Positive kernels for the spin-1 chain with Ising couplings 1/r³, a transverse field and single-ion anisotropy

Each site n ∈ ℤ has a spin Sₙ of length 1 (ħ = 1), and

H = Σₙ Σᵣ J(r) SˣₙSˣₙ₊ᵣ + Σₙ [−Sᶻₙ + 0.5 (Sᶻₙ)²],

with J(r) = 1/r³ for every r ≥ 1. Bound the ground-state energy per site, e, with no cut-off on the range.

Bounds are rounded outwards (lower ones down, upper ones up), and each term of a lower bound is rounded down. Gaps and percentages come from the printed numbers.

For a block of ℓ adjacent spins with total spin T, let Q(ℓ) = (Tˣ)² ≥ 0. Summed over positions, it holds each pair at distance r < ℓ with weight 2(ℓ − r), and each (Sˣₙ)² with weight ℓ. Since J = 1, 1/8, 1/27, 1/64, 1/125, 1/216, … is convex, the numbers a(ℓ) = [J(ℓ − 1) − 2J(ℓ) + J(ℓ + 1)]/2 are positive: a(4) ≈ 0.00689, a(5) ≈ 0.00213, a(6) ≈ 0.000828, a(7) ≈ 0.000376, …. Per site, the sum of a(ℓ)Q(ℓ) over ℓ ≥ 4 is ½G(0) (Sˣₙ)² + Σᵣ G(r) SˣₙSˣₙ₊ᵣ, where G equals J for r ≥ 3 and continues inwards along a straight line, G(2) = 101/1728, G(1) = 23/288 and G(0) = 175/1728. G is called a positive kernel because this operator is nonnegative.

Taking that operator out of H leaves J − G = 265/288 at r = 1 and 115/1728 at r = 2, the short-range terms, and the self-energy −(175/3456) (Sˣₙ)². This is the sum of the translates of

K = (265/576) (Sˣ₁Sˣ₂ + Sˣ₂Sˣ₃) + (115/1728) Sˣ₁Sˣ₃ − (1/3) (Sᶻ₁ + Sᶻ₂ + Sᶻ₃) + (1/6) [(Sᶻ₁)² + (Sᶻ₂)² + (Sᶻ₃)²] − (175/10368) [(Sˣ₁)² + (Sˣ₂)² + (Sˣ₃)²],

and so at least K's lowest level per site. The sectors of K begin at −0.905303 for even parity of the number of steps down from all spins up and −0.902 for odd. So e ≥ −0.9054.

A matrix-product state of bond dimension 16, with blocks of over 49 spins bounded piecewise by Cauchy–Schwarz, gives e ≤ −0.88179. It has ⟨Q(4)⟩ = 0.35, ⟨Q(5)⟩ = 1.23, ⟨Q(6)⟩ = 0.52, ⟨Q(7)⟩ = 1.40 and ⟨Q(12)⟩ = 1.02. Its Σ a(ℓ)⟨Q(ℓ)⟩ over 4 ≤ ℓ ≤ 49 is 0.0065, which is 28% of the gap from −0.88179 down to −0.9054.

Using only blocks with ℓ ≥ 6 gives G(0), …, G(4) ≈ 0.0249, 0.0215, 0.0181, 0.0147, 0.01137, so J − G ≈ 0.9785, 0.1069, 0.0223, 0.0043. Sharing each remaining term unevenly among its copies on five spins gives

K = 0.13 Sˣ₁Sˣ₂ + 0.36 Sˣ₂Sˣ₃ + 0.3585 Sˣ₃Sˣ₄ + 0.13 Sˣ₄Sˣ₅ + 0.03 Sˣ₁Sˣ₃ + 0.0469 Sˣ₂Sˣ₄ + 0.03 Sˣ₃Sˣ₅ + 0.01 Sˣ₁Sˣ₄ + 0.0123 Sˣ₂Sˣ₅ + 0.0043 Sˣ₁Sˣ₅ − 0.27 Sᶻ₂ − 0.45 Sᶻ₃ − 0.28 Sᶻ₄ + 0.14 (Sᶻ₂)² + 0.22 (Sᶻ₃)² + 0.14 (Sᶻ₄)² + 0.09 (Sˣ₁)² − 0.03 (Sˣ₂)² − 0.1324 (Sˣ₃)² − 0.03 (Sˣ₄)² + 0.09 (Sˣ₅)².

The sectors of K begin at −0.88395 for even parity and −0.88395 for odd. So e ≥ −0.8840 − 0.0002 (rounding of the couplings) = −0.8842.

Below, couplings that fit in a cluster are bounded by minimizing over density matrices with equal left and right marginals. The longer ones are each set to their least value, −J(r), or absorbed in a kernel that equals J at those distances. It is the straight line, or an optimized one that may hold any squares of weighted sums of 25 adjacent spins. A gap is the distance to −0.88179 as a fraction of that bound's depth below the infinite-temperature energy of 1/3.

spins | ΣJ beyond the cluster | bond by bond | gap | straight line | gap | optimized | gap | its time
3 | 0.077 | −0.939 | 4.7% | −0.8897 | 0.65% | −0.8860 | 0.35% | 0.08 s
4 | 0.040 | −0.931 | 4.0% | −0.8863 | 0.37% | −0.8837 | 0.16% | 0.1 s
5 | 0.024 | −0.903 | 1.7% | −0.8834 | 0.13% | −0.88248 | 0.057% | 2 s

Altogether −0.88248 ≤ e ≤ −0.88179. The lower bound comes from the table's optimized entry for five spins, by a separate certificate that is not printed. On five spins the optimized kernel leaves a gap of 0.00069, 31 times smaller than the 0.02121 from bounding far bonds one by one. The kernels there, and the uncertified means of SˣₙSˣₙ₊ᵣ, are:

r | J | straight-line G | optimized G | mean with the optimized G | in the trial state
0 | – | 0.0249 | 0.0145 | – | –
1 | 1.0 | 0.0215 | 0.0093 | −0.804 | −0.805
2 | 0.13 | 0.0181 | 0.0065 | 0.798 | 0.800
3 | 0.037 | 0.0147 | 0.0057 | −0.799 | −0.800
4 | 0.016 | 0.0114 | 0.0063 | 0.797 | 0.800